Ising model on the cubic lattice of linked octahedra, with J₁, J₂, J₄ and h

The infinite cubic lattice of linked octahedra consists of the integer points (x, y, z) with exactly two coordinates divisible by 3, with metric R² = x² + y² + z². Each site has a spin σ = ±1, and H = Σ J σᵢσⱼ − Σ h σᵢ, counting each pair once, with couplings labelled by symmetry class.

class | R² | example | pairs per site
1 | 1 | (1,0,0) to (2,0,0) | 1/2
2 | 2 | (1,0,0) to (0,1,0) | 2
4 | 5 | (2,0,0) to (0,1,0) | 4

Bound the ground-state energy per site, E₀, for (J₁, J₂, J₄, h) = (6, 3, −1, 8), (3, 1, 1, 11), (10, 6, 5, 12) and (12, 8, 6, 31).

With spatial averages M = ⟨σ⟩ and C = ⟨σᵢσⱼ⟩, the energy per site is E = (1/2)J₁C₁ + 2J₂C₂ + 4J₄C₄ − hM. An inequality that holds in every state of a small cluster can be averaged over all the cluster's symmetry images. That makes it a linear constraint on these moments in any configuration, periodic or not. Below, a, b, c, … are the values on a cluster's sites, in order, and brackets give the classes of their pairs. Each step adds a constraint that the last optimum violates, and minimizes E again. The steps were picked from a wider search, with the final certificate known.

For (6, 3, −1, 8), E = −8M + 3C₁ + 6C₂ − 4C₄. Term by term, E ≥ −21 at the moments (M, C₁, C₂, C₄) = (1, −1, −1, 1).
On the pair a (1,0,0), b (0,1,0) [in class 2], L₁ = ⟨(1−a)(1−b)⟩ = 1 − 2M + C₂ ≥ 0. It was −2 at the last optimum; now linear programming gives E ≥ −13 at (0, −1, −1, 1).
On the triangle a (2,0,0), b (0,1,0), c (0,0,1) [bc in class 2; ab, ac in 4], ⟨(b+c−a)²⟩ = 3 + 2C₂ − 4C₄ ≥ 1, as the sum is odd, so L₂ = 1 + C₂ − 2C₄ ≥ 0. It was −2; now E ≥ −9 at (1, −1, 1, 1).
On (1,0,0), (2,0,0) [in class 1], L₃ = ⟨(1−a)(1−b)⟩ = 1 − 2M + C₁ ≥ 0. It was −2, but (0, −1, −1, 0) still reaches −9.
On (1,0,0), (0,1,0), (0,0,1) [all pairs in class 2], (a+b+c)² ≥ 1 gives L₄ = 1 + 3C₂ ≥ 0. It was −2; now E ≥ −7 at (1/3, −1/3, −1/3, 1/3).
The certificate is E + 7 = L₁ + 2L₂ + 3L₃ + L₄, in which no term is negative. From above, a search of periodic cells suggests σ = −1 only at (0,−1,0), (2,0,0), (0,1,0), (1,0,3), with periods (3,3,0), (3,0,3), (0,3,3) (12-site cell). Per cell 4 of 6, 16 of 24 and 16 of 48 pairs are antiparallel, which matches the optimum, so E₀ = −7.
Relative to the ordering energy (a uniformly random configuration’s energy minus this one’s), 7, the gap went 200%, 86%, 29%, 29%, 0, and dropping one constraint reopens it to 19% (L₁), 38% (L₂), 29% (L₃) or 29% (L₄). For general couplings the multipliers are (h − J₁)/2 on L₁, −2J₄ on L₂, J₁/2 on L₃ and (J₁ + 4J₂ + 4J₄ − h)/6 on L₄. Varying h alone, the proof holds for 6 ≤ h ≤ 14. Below 6 the structure is beaten by σ = −1 only at (0,−1,0), (2,0,0), (0,1,0), (0,0,1), (1,0,3), (0,0,4), with periods (3,3,0), (3,0,3), (0,3,3) (12-site cell), with moments (0, −1, −1/3, 1/3). Above 14 it is beaten by σ = +1 everywhere, with moments (1, 1, 1, 1).

For (3, 1, 1, 11), E = −11M + (3/2)C₁ + 2C₂ + 4C₄. With L₁ to L₄, E ≥ −23/2 at (1, 1, 1, −1).
On (2,0,0), (0,1,0) [in class 4], L₅ = ⟨(1−a)(1−b)⟩ = 1 − 2M + C₄ ≥ 0. It was −2; now E ≥ −37/6 at (1/3, −1/3, −1/3, −1/3).
On the tetrahedron a (1,0,0), b (2,0,0), c (0,1,0), d (0,0,1) [ab in 1; ac, ad, cd in 2; bc, bd in 4], ⟨(a+b+c+d−1)²⟩ = 5 − 8M + 2C₁ + 6C₂ + 4C₄ ≥ 1, so L₆ = 2 − 4M + C₁ + 3C₂ + 2C₄ ≥ 0. It was −4/3; now E ≥ −11/2 at (1/2, 0, 0, 0).
The certificate is E + 11/2 = (1/2)L₁ + L₃ + 3L₅ + (1/2)L₆. Take σ = −1 only at (0,0,−1), (3,1,0), (1,3,0), (0,0,1), (2,0,3), (0,2,3), with periods (3,3,3), (3,−3,3), (−3,3,3) (24-site cell). Per cell 6 of 12, 24 of 48 and 48 of 96 pairs are antiparallel, which matches the optimum, so E₀ = −11/2.
Relative to the ordering energy, 11/2, the gap went 109%, 12%, 0, and dropping one constraint reopens it to 5.2% (L₁), 24% (L₃), 109% (L₅) or 12% (L₆). As C₁ = −(3/4)L₁ + (3/4)L₃ − (1/2)L₅ + (1/4)L₆, any configuration within ε of E₀ has −(3/2)ε ≤ C₁ ≤ (3/4)ε.

For (10, 6, 5, 12), E = −12M + 5C₁ + 12C₂ + 20C₄. With L₁ to L₆, E ≥ −23 at (−1/2, −1, −1/3, −1).
On the sites of L₂, (a+b+c)² ≥ 1 gives L₇ = 1 + C₂ + 2C₄ ≥ 0. It was −4/3; now E ≥ −15 at (1/5, −3/5, 1/5, −3/5).
On a (1,0,0), b (2,0,0), c (0,1,0), d (3,1,0), e (0,2,0), f (3,2,0), g (1,3,0), k (2,3,0), l (0,0,1), m (3,0,1), o (0,3,1), p (3,3,1), add these lines, whose means follow the arrows:
  −2(a + b + c + d + e + f + g + k) → −16M
  2(ab + ce + df + gk) → 8C₁
  2(ac + bd + eg + fk) + al + bm + cl + dm + eo + fp + go + kp → 16C₂
  2(ad + ae + bc + bf + cg + dk + ek + fg) + am + bl + co + dp + el + fm + gp + ko → 24C₄
Over 2¹² states the least sum is −16, so L₈ = 2 − 2M + C₁ + 2C₂ + 3C₄ ≥ 0. It was −2/5; now E ≥ −13 at (1/4, 0, 0, −1/2).
The certificate is E + 13 = L₅ + 2L₇ + 5L₈. Take σ = −1 only where x + y + z ≡ 0 mod 2 (12-site cell). Per cell 6 of 6, 0 of 24 and 48 of 48 pairs are antiparallel, and the moments are (0, −1, 1, −1), so E₀ = −13.
Relative to the ordering energy, 13, the gap went 77%, 15%, 0, and dropping one constraint reopens it to 15% (L₅), 15% (L₇) or 15% (L₈). The simpler choice of σ = −1 only where x ≡ 1, 2 mod 3 (6-site cell) has moments (1/3, 1, −1/3, −1/3), so the certificate's nonzero term is L₈ = 2/3, and it lies 5·(2/3) = 10/3 above the lower bound.

For (12, 8, 6, 31), E = −31M + 6C₁ + 16C₂ + 24C₄. With L₁ to L₈, E ≥ −79/4 at (1/4, 0, 0, −1/2).
On the sites of L₈, add:
  −4(a + b + c + d + e + f + g + k + l + m + o + p) → −48M
  3(ab + ce + df + gk) → 12C₁
  3(al + bm + cl + dm + eo + fp + go + kp) + ac + bd + eg + fk → 28C₂
  3(ad + ae + am + bc + bf + bl + cg + co + dk + dp + ek + el + fg + fm + gp + ko) → 48C₄
  2(lm + lo + mp + op) − 2(ag + bk + cd + ef) → 0, in a further class 6, with R² = 9
Over 2¹² states the least sum is −32, so L₉ = 8 − 12M + 3C₁ + 7C₂ + 12C₄ ≥ 0. It was −1; now E ≥ −37/2 at (3/10, 3/5, −1/5, −2/5).
On a cluster of 12 sites, optimized weights (not listed), checked on all 2¹² states, give L₁₀ = 9 − 16M + 3C₁ + 8C₂ + 12C₄ ≥ 0. It was −2/5; now E ≥ −89/5 at (1/5, 1/5, −1/5, −2/5).
The certificate is E + 89/5 = (3/20)L₆ + (3/20)L₇ + (1/5)L₉ + (7/4)L₁₀. Take σ = −1 only where x ≡ 1, 2 mod 3 (6-site cell). Per cell 0 of 3, 8 of 12 and 16 of 24 pairs are antiparallel, and the moments are (1/3, 1, −1/3, −1/3), so −89/5 ≤ E₀ ≤ −53/3. The gap, (1/5)·(2/3) = 2/15, comes from L₉ = 2/3. The search did not close it.
Relative to the ordering energy, 53/3, the gap went 12%, 4.7%, 0.75%, and dropping one constraint widens it to 0.94% (L₆), 0.94% (L₇), 1.1% (L₉) or 4.7% (L₁₀).

The searches whose results were kept took 1 s.